Ground-state conditions that use the Hamiltonian: two Cl–O σ bonds and two lone pairs of dichlorine monoxide with its Cl1–O and O–Cl3 bonds stretched to 2.55 Å

Dichlorine monoxide (Cl₂O, SMILES ClOCl, with its heavy atoms numbered from the left), with its Cl1–O and O–Cl3 bonds stretched from 1.69 to 2.55 Å. It lies in the yz plane. We keep 8 electrons in 6 atom-centred combinations of RHF/6-31G orbitals, and freeze the other 34. They are 1 = p(Cl1), 2 = px(Cl1), 3 = p(Cl1→O), 4 = p(O→Cl1), 5 = p(O→Cl3), 6 = p(Cl3→O).

H = Σ h_pq E_pq + ½ Σ (pq|rs)(E_pq E_rs − δ_qr E_ps), where E_pq = a_p†a_q + b_p†b_q, and a and b annihilate up and down electrons. Our bounds are for this finite model, defined by these rounded integrals, with h_pq = h_qp, (pq|rs) = (qp|rs) = (rs|pq) and all others zero. All energies are in millihartree.
h11 = −2946, h22 = −2944, h33 = −2995, h44 = −2698, h55 = −2649, h66 = −1670, h13 = −1, h14 = −1, h15 = −1, h16 = −2, h34 = −32, h35 = 4, h36 = −1, h45 = −3, h46 = −5, h56 = −45
(11|11) = 537, (11|22) = 477, (11|33) = 473, (11|44) = 210, (11|55) = 197, (11|66) = 127, (22|22) = 537, (22|33) = 473, (22|44) = 210, (22|55) = 197, (22|66) = 126, (33|33) = 529, (33|44) = 243, (33|55) = 223, (33|66) = 132, (44|44) = 787, (44|55) = 707, (44|66) = 223, (55|55) = 788, (55|66) = 243, (66|66) = 530
(12|12) = 30, (13|13) = 30, (23|23) = 30, (34|34) = 4, (35|35) = 1, (45|45) = 40, (46|46) = 1, (56|56) = 4
(11|15) = −2, (11|34) = −4, (11|35) = −1, (11|36) = −1, (11|46) = 2, (22|15) = −2, (22|34) = −4, (22|36) = −1, (22|46) = 2, (33|15) = −1, (33|34) = −1, (33|35) = −1, (33|36) = −1, (33|45) = −1, (33|46) = 2, (44|13) = −1, (44|15) = −3, (44|16) = 1, (44|34) = −13, (44|35) = 2, (44|36) = 1, (44|46) = 3, (44|56) = −13, (55|13) = −1, (55|15) = −4, (55|16) = 1, (55|34) = −13, (55|35) = 3, (55|36) = 1, (55|46) = 2, (55|56) = −13, (66|13) = 3, (66|14) = 1, (66|35) = 2, (66|36) = −1, (66|45) = −1, (66|46) = −1, (66|56) = −1
(13|14) = −1, (13|35) = 1, (13|45) = 2, (15|34) = 1, (23|24) = −1, (34|56) = 1, (35|45) = −1, (45|46) = −1

We want to raise a lower bound on the energy E of the lowest singlet by using that it is an eigenstate, and not just any state. The variational 2-RDM (two-electron reduced density matrix) lower bound, or bootstrap, is a semidefinite program. Its unknowns are the one- and two-body moments (expectation values), and it minimizes ⟨H⟩ under conditions that the true state meets. The moments that it finds, the minimizer, need not be those of any state. They can be taken real, and averaged over spin rotations and the changes of orbitals' signs that leave H unchanged. They obey the sum rules ⟨N⟩ = 8, ⟨E_pq N⟩ = 8⟨E_pq⟩ and ⟨S²⟩ = 0, with ⟨b_p†a_q S₊⟩ = 0 since S₊ = Σ a_p†b_p annihilates a singlet. The usual conditions are ⟨O†O⟩ ≥ 0 for every O that removes two electrons (the P condition), adds two (Q) or moves one (G), and each splits into a singlet and a triplet block by the spin of O. We first tried the removal, attachment and spin-flip conditions below on top of P, Q and G, with thresholds just under the exact ones, but together they closed under 1% of the gap. So, to give them more to do, we start with G alone. At each step we try further conditions, going on to larger ones, up to a limit, if none gains much. We shortlist them by their results, and from that list keep the cheapest that gains at least two thirds as much as the best.

For orbital 1, say, α1 = a1†a1, β1 = b1†b1, α1′ = 1 − α1, n1 = E11, m1 = 2 − n1, q1 = n1 − 1, S1 is its spin, and z1 and s1 project on zero and single occupation. A configuration lists the number of electrons in each orbital. The upper bound comes from a trial state, here the lowest singlet eigenvector, at −13231.761. Its main configurations, with their weights rounded down, are 221111 85.6%, 220211 4.2%, 221120 4.0%, 222011 2.4%, 221102 2.3%, 220202 0.35%. Numbers are computed in floating point unless they are called proved. Proved bounds are rounded outwards. Unproved energies and gains can be off by 1 in their last digit, as we round them so that they add up. Working uses the printed numbers, an expectation value given without working uses the unrounded moments, and a 0 may be a small number rounded.

Erdahl's T1 condition is ⟨O†O + OO†⟩ ≥ 0 for any sum O of products of three annihilators. The three-body terms cancel.
If O takes the state into sectors whose energies are all at least E + Δ, then ⟨O†[H, O]⟩ ≥ Δ⟨O†O⟩. With O a combination of single annihilators (removal) or creators (attachment), this is a matrix condition on the two-body moments, as in the extended Koopmans theorem. For spin flips, O is a combination of the a_p†b_q, and we add the same inequality for O†, which cancels the three-body terms.

We need proved thresholds Δ. The trial state proves E ≤ −13231.760, and P, Q, G and all of T1 prove these bounds on the neighbouring sectors, all rounded outwards.
Removing an electron gives a doublet, at least −12772.860. So removal energies are at least −12772.860 − (−13231.760) ≥ 458.
Adding an electron gives a doublet, at least −13307.732. So attachment energies are at least −13307.732 − (−13231.760) ≥ −76.
Flipping a spin gives a triplet, at least −13225.195. So spin-flip energies are at least −13225.195 − (−13231.760) ≥ 6.

Step 1. G alone gives −13282.551, which leaves a gap of 50.790. We show a few of the moments, rounded, in units of 10⁻³. We mostly pick ones that differ a lot from the trial state's, or that a test below depends on.
moment | meaning | trial state | minimizer
m2 | holes in px(Cl1) | 0 | 325
q3 | excess electrons in p(Cl1→O) | −17 | 520
z1 | p(Cl1) empty | 0 | −108
z2 | px(Cl1) empty | 0 | −109
S3·S6 | spin correlation of p(Cl1→O) and p(Cl3→O) | 169 | −118
E21² | a pair from p(Cl1) to px(Cl1) | 0 | −268
E54² | a pair from p(O→Cl1) to p(O→Cl3) | −1 | −316
Against the trial state, the minimizer changes the terms of H that move no electrons by −45.12. Among the others, it saves most on moving a pair from p(O→Cl1) to p(O→Cl3) (−12.57), then a pair from p(Cl1) to px(Cl1) (−8.07), then a pair from px(Cl1) to p(Cl1→O) (−7.89).

The largest Δ at which each condition holds in the trial state is 500 for removal, −54 for attachment and 12 for spin flips, and in the minimizer 542, −3 and 2. That leaves out the eigenvectors of the right-hand side's matrix with eigenvalues under 0.0001.

At each step we search separately for broken removal, attachment and spin-flip inequalities, and reserve up to two numbered tests for them in this step, and up to one in each later step, even if other kinds of test promise more. To find the other numbered tests, we scan thousands of simple inequalities at the minimizer, and pick a few that it breaks, favouring short ones with a large estimated gain. For contrast, we sometimes add one that it meets.

(1) This tests the energy of flipping a spin in px(Cl1), with O = a2†b2. We write out the commutator's largest terms, with the moments as plain numbers, and add the others last.
⟨[O†, [H, O]]⟩ = ⟨80 S2·S3 + (8/3) E42E23 + 80 S1·S2 − (4/3) E43m2⟩ = 80(0.011) + (8/3)(0.0465) + 80(0.0015) − (4/3)(0.0848) ≈ 1.01
⟨O†O + OO†⟩ = ⟨m2 − 2 z2⟩ = 0.5438
With Δ = 6, ⟨[O†, [H, O]]⟩ − Δ⟨O†O + OO†⟩ = 1.01 − 6(0.5438) ≈ −2.25, which is impossible. The trial state gives 0.

(2) X = m1 + m2, or 4 less the electrons in p(Cl1) and px(Cl1), takes integer values, so X² ≥ X.
⟨X⟩ = ⟨m1 + m2⟩ = 330 + 325 = 655
⟨X²⟩ = ⟨m1 + m2 + 2 z1 + 2 z2 + 2 m1m2⟩ = 330 + 325 + 2(−108) + 2(−109) + 2(108) = 437
⟨½X(X − 1)⟩ = ½(437) − ½(655) = −109, which is impossible. The trial state gives 0.5.

T2 is like T1, but for products of a creator followed by two annihilators. Braces limit O to some orbitals. Doublet or quartet limits O to that spin. We can ask that a few orbitals have a positive reduced density matrix, with only the electron numbers and spins that the other orbitals can complete. Its higher moments are new unknowns, shared with any other condition on those orbitals.
A condition's cost is its number of Lagrange multipliers: one for an equation or inequality, and r(r + 1)/2 for each spin block with r rows, which makes 2034 for P, Q and G. Its least eigenvalue is that of its matrix at the current minimizer, in the moments' units, with a row for each distinct product of operators. Its gain is the rise in the bound when we add it and solve again. A density matrix has a row for each allowed state. Higher moments are chosen to make the least eigenvalue as large as possible, even where kept conditions share them.
To search for good orbitals for a type of condition, we estimate the gains of many choices, solve with up to three of the most promising, and list the best. Other candidates may just take the orbitals of a numbered test. In all we solve with 15 conditions, and list 11.
condition | cost | least eigenvalue | gain
(2) alone | 1 | – | 6.790
(1) alone | 1 | – | 0.169
density matrix of {1,2} | 15 | −67 | 22.991
attachment energies ≥ −76 | 21 | – | 0.000
removal energies ≥ 458 | 21 | – | 0.000
quartet T2 on {2,3,4} | 45 | −160 | 1.219
triplet P | 120 | 91 | 0.000
triplet Q | 120 | −28 | 0.347
singlet Q | 231 | −461 | 41.598
singlet P | 231 | −319 | 3.435
spin-flip energies ≥ 6 | 666 | – | 3.970
We keep singlet Q, and the gap falls to 9.192.

Step 2. The unit is now 10⁻⁴.
moment | meaning | trial state | minimizer
m1 | holes in p(Cl1) | 42 | 1032
m1m2 | holes in p(Cl1) times holes in px(Cl1) | 0 | −362
S1·S2 | spin correlation of p(Cl1) and px(Cl1) | 0 | −92
S3·S5 | spin correlation of p(Cl1→O) and p(O→Cl3) | −2405 | −1277
E43 | an electron from p(Cl1→O) to p(O→Cl1) | 4976 | 5193

(3) This tests the energy of flipping a spin in p(Cl1) and px(Cl1), with O = a1†b2.
⟨[O†, [H, O]]⟩ = ⟨45 m1m2 + 60 S1·S2 + 5.5 E51 + 40 S2·S3 − 15 E32² − 90 z2 − 15 E31² + …⟩ = 45(−0.0362) + 60(−0.0092) + 5.5(0.098) + 40(0.0078) − 15(−0.0207) − 90(0.0029) − 15(−0.0172) + 0.26 ≈ −0.76
⟨O†O + OO†⟩ = ⟨½ m1 + ½ m2 − ½ m1m2 + ⅔ S1·S2⟩ = 0.0824
With Δ = 6, ⟨[O†, [H, O]]⟩ − Δ⟨O†O + OO†⟩ = −0.76 − 6(0.0824) ≈ −1.25, which is impossible. The trial state gives 0.53. Mixing in 1.25/1.78 ≈ 70% of the trial state would repair it, so alone it can close at most that much of the gap.

(4) X = α1′ + β1′ + α2′ takes integer values, so X(X − 1) ≥ 0.
⟨½X(X − 1)⟩ = ⟨α1′β1′ + α1′α2′ + β1′α2′⟩ = 23 + (−121) + (−60) = −158, which is impossible. The trial state gives 2.3.

The stability condition is ⟨[O†, [H, O]]⟩ ≥ 0 for every combination O of the E_pq, which keeps N and S and so can't lower the energy.
We solve with 15 conditions, and list 11.
condition | cost | least eigenvalue | gain
(3) alone | 1 | – | 0.514
density matrix of {1,2} | 15 | −30 | 1.545
removal energies ≥ 458 | 21 | – | 0.000
attachment energies ≥ −76 | 21 | – | 0.000
(4) for every choice of orbitals | 30 | – | 1.255
quartet T2 on {4,5,6} | 45 | −264 | 1.117
triplet P | 120 | 42 | 0.000
triplet Q | 120 | −299 | 2.191
singlet P | 231 | −206 | 0.398
stability condition | 666 | – | 0.000
spin-flip energies ≥ 6 | 666 | – | 1.539
The last addition has raised the gain of triplet Q from 0.347 to 2.191. We keep the density matrix of {1,2}, and the gap falls to 7.647.

Step 3.
moment | meaning | trial state | minimizer
m1 | holes in p(Cl1) | 42 | 1092
s3 | p(Cl1→O) singly occupied | 9227 | 8202
S3·S4 | spin correlation of p(Cl1→O) and p(O→Cl1) | −6204 | −6274
S3·S5 | spin correlation of p(Cl1→O) and p(O→Cl3) | −2405 | −1186
E65 | an electron from p(O→Cl3) to p(Cl3→O) | 4880 | 5054

(5) The spin of p(O→Cl1) can couple to p(Cl1→O) only while that holds one electron, and S3·S4 is −¾ in a singlet and ¼ in a triplet. So S3·S4 ≥ −¾ s3.
⟨¾ s3 + S3·S4⟩ = ¾(8202) + (−6274) = −122.5, which is impossible. The trial state gives 716. So alone it can close at most 122.5/838.5 ≈ 15% of the gap.

(6) W = 5 S3·S4 − 3 S3·S6 vanishes unless p(Cl1→O) has an unpaired electron. If only orbital 4 has one too, W ≥ −15/4, and if only 6 has, W ≥ −¾. If both have, W is ½ in the quartet and −4 or 3 in the doublets. So W ≥ −4 s3.
⟨4 s3 + 5 S3·S4 − 3 S3·S6⟩ = 4(8202) + 5(−6274) − 3(1307) = −2483, which is impossible. The trial state gives 808. So alone it can close at most 2483/3291 ≈ 75% of the gap.

We solve with 15 conditions, and list 11.
condition | cost | least eigenvalue | gain
(5) alone | 1 | – | 0.103
(6) alone | 1 | – | 0.848
density matrix of {3,4} | 15 | −30 | 0.334
removal energies ≥ 458 | 21 | – | 0.000
attachment energies ≥ −76 | 21 | – | 0.000
quartet T2 on {3,4,5} | 45 | −202 | 1.030
density matrix of {3,4,6} | 91 | −40 | 1.740
triplet Q | 120 | −296 | 0.646
triplet P | 120 | −30 | 0.006
singlet P | 231 | −329 | 0.602
spin-flip energies ≥ 6 | 666 | – | 0.121
The last addition has raised the gain of singlet P from 0.398 to 0.602. We keep the density matrix of {3,4,6}, and the gap falls to 5.907.

Step 4.
moment | meaning | trial state | minimizer
m1 | holes in p(Cl1) | 42 | 1183
S1·S4 | spin correlation of p(Cl1) and p(O→Cl1) | 3 | −749
S5·S6 | spin correlation of p(O→Cl3) and p(Cl3→O) | −6212 | −6522
E65 | an electron from p(O→Cl3) to p(Cl3→O) | 4880 | 5115
E65n6 | an electron from p(O→Cl3) to p(Cl3→O), times electrons in p(Cl3→O) | 2119 | 2415
Against the trial state, the minimizer changes the terms of H that move no electrons by +1.73. Among the others, it saves most on moving an electron from p(O→Cl3) to p(Cl3→O) (−3.33), then an electron from p(Cl1) to p(O→Cl3) (−1.99), then a pair from p(O→Cl1) to p(O→Cl3) (−1.58).

(7) This tests the amplitude for moving an electron from p(O→Cl3) to p(Cl3→O) with the T2 operators u = b5†a5a6, v = b6†a5a6, w = b4†a4a6 and x = b4†a4a5, writing (u,v) for ⟨u†v + vu†⟩.
(u,u) = ⟨α5β5′α6 + α5′β5α6′⟩ = ⟨β5 − α5β5 + α5α6 − β5α6⟩ = 5183 − 693 + 192 − 4540 = 142
(v,v) = ⟨α5α6β6′ + α5′α6′β6⟩ = ⟨β6 + α5α6 − α5β6 − α6β6⟩ = 4940 + 192 − 4540 − 331 = 261
(w,w) = ⟨α4β4′α6 + α4′β4α6′⟩ = ⟨β4 − α4β4 + α4α6 − β4α6⟩ = 5113 − 598 + 2020 − 3108 = 3427
(x,x) = ⟨α4β4′α5 + α4′β4α5′⟩ = ⟨β4 − α4β4 + α4α5 − β4α5⟩ = 5113 − 598 + 3080 − 2047 = 5548
(u,v) = ⟨b6†b5 − b6†b5α5 − b6†b5α6⟩ = 2557 − 1517 − 1208 = −168
(u,w) = ⟨−a4†b5†b4a5⟩ = 1033
(u,x) = ⟨a6†b4†b5a4⟩ = −2
(v,w) = ⟨−a4†b6†b4a5⟩ = 2
(v,x) = ⟨a4†b6†b4a6⟩ = 1087
(w,x) = ⟨a6†a5α4 − a6†a5β4⟩ = 1302 − 1299 = 3
For O = 7u + 5v − 2w − x, (O,O) = 49(142) + 25(261) + 4(3427) + 5548 + 70(−168) − 28(1033) − 14(−2) − 20(2) − 10(1087) + 4(3) = −18815, which is impossible. The trial state gives 5614. So alone it can close at most 18815/24429 ≈ 77% of the gap.

(8) Let T = S2 + S5 + S6, the spin of px(Cl1), p(O→Cl3) and p(Cl3→O), and X = s6 − s2 − s5. If just 6 is singly occupied, X = 1 and a spin is left over, so T² ≥ ¾. Otherwise X ≤ 0. So T² ≥ ¾X.
⟨T² − ¾X⟩ = ⟨(3/2) s2 + (3/2) s5 + 2 S2·S5 + 2 S2·S6 + 2 S5·S6⟩ = (3/2)(14) + (3/2)(8982) + 2(−7) + 2(5) + 2(−6522) = 446, so it holds. The trial state gives 1434.

We solve with 15 conditions, and list 11.
condition | cost | least eigenvalue | gain
(7) alone | 1 | – | 0.740
(8) alone | 1 | – | 0.000
(7) with any coefficients | 10 | −242 | 0.802
attachment energies ≥ −76 | 21 | – | 0.000
removal energies ≥ 458 | 21 | – | 0.000
quartet T2 on {4,5,6} | 45 | −244 | 0.846
density matrix of {4,5,6} | 91 | −48 | 2.356
triplet P | 120 | 77 | 0.000
triplet Q | 120 | −176 | 0.480
singlet P | 231 | −285 | 0.303
spin-flip energies ≥ 6 | 666 | – | 0.055
We keep the density matrix of {4,5,6}, and the gap falls to 3.551.

Step 5.
moment | meaning | trial state | minimizer
m1 | holes in p(Cl1) | 42 | 1209
m1q3 | holes in p(Cl1) times excess electrons in p(Cl1→O) | 20 | 1093
S1·S4 | spin correlation of p(Cl1) and p(O→Cl1) | 3 | −573
E51 | an electron from p(Cl1) to p(O→Cl3) | 505 | 1289
E51E43 | electrons from p(Cl1) to p(O→Cl3) and from p(Cl1→O) to p(O→Cl1) | 163 | −1002

(9) This tests the amplitude for moving an electron from p(Cl1) to p(O→Cl3) with the Q operators u = a1†b3†, v = b3†a5† and w = b4†a5†.
⟨u†u⟩ = ⟨α1′β3′⟩ = ⟨α1′ − α1′β3⟩ = 34
⟨v†v⟩ = ⟨β3′α5′⟩ = ⟨1 − β3 − α5 + β3α5⟩ = 2893
⟨w†w⟩ = ⟨β4′α5′⟩ = ⟨1 − β4 − α5 + β4α5⟩ = 1758
⟨u†v⟩ = ⟨a5†a1 − a5†a1β3⟩ = 261
⟨u†w⟩ = ⟨−a5†b4†b3a1⟩ = 156
⟨v†w⟩ = ⟨−b4†b3 + b4†b3α5⟩ = −1091
For O = 8u − v − w, ⟨O†O⟩ = 64(34) + 2893 + 1758 − 16(261) − 16(156) + 2(−1091) = −2027, which is impossible. The trial state gives 1502. So alone it can close at most 2027/3529 ≈ 57% of the gap.

Three sets in braces give the orbitals for each of O's three factors.
We solve with 23 conditions, and list 12. From a long list like this one we also drop some at random, but never the best of all.
condition | cost | least eigenvalue | gain
(9) alone | 1 | – | 0.147
attachment energies ≥ −76 | 21 | – | 0.000
removal energies ≥ 458 | 21 | – | 0.000
density matrix of {3,4,5} | 91 | −19 | 0.754
triplet Q | 120 | −150 | 0.596
triplet P | 120 | 183 | 0.000
T1 on {3,4,5,6} | 220 | −204 | 0.626
T2 on {1,3,4,5,6}†{5,6}{5,6} | 225 | −66 | 0.275
singlet P | 231 | −83 | 0.039
quartet T2 on {1,5,6}†{1,4,5,6}{3,4,5,6} | 465 | −208 | 0.766
density matrix of {3,4,5,6} | 507 | −17 | 2.862
spin-flip energies ≥ 6 | 666 | – | 0.135
The last addition has raised the gain of triplet Q from 0.480 to 0.596. We keep the density matrix of {3,4,5,6}, and the gap falls to 0.689.

How much does the threshold matter? The least spin-flip energy, from the sectors' lowest eigenvalues, is 11.0. We impose the spin-flip condition with several thresholds, valid or not.
Δ | bound at the start | with our other additions
−194 | −13282.551 | −13232.450
6 | −13278.581 | −13232.443
16 | −13257.228 | −13232.257
31 | −13240.718 | −13217.231
111 | over 100 above the trial state | over 100 above the trial state
From Δ = 31 on, a result lies above the trial state's −13231.761. So a threshold that is only guessed can give a false bound.

T2′ extends T2 by letting each of its two squares add its own single annihilators, on any of the same orbitals, to O.
Our five additions cost 935. Leaving out each addition in turn would lose 15.139, 0.000, 0.000, 0.000 and 2.862. So the density matrix of {3,4,6}, for one, could now be dropped. For comparison, P, Q and G leave 6.263 alone, or 0.659 with all of T2′.

For the conditions that we kept, the Lagrange multipliers write H as a constant plus terms with nonnegative expectation values (a sum-of-squares certificate, too long to print). Rounding them and the trial state, checking in exact arithmetic and rounding the result outwards proves −13232.450 ≤ E ≤ −13231.760.
Evaluating the certificate in the trial state shows where the remaining gap is, rounded so as to add up: 0.480 in G, 0.073 in singlet Q, 0.006 in the density matrix of {3,4,6}, 0.010 in the density matrix of {4,5,6} and 0.120 in the density matrix of {3,4,5,6}. The other condition has under 0.001.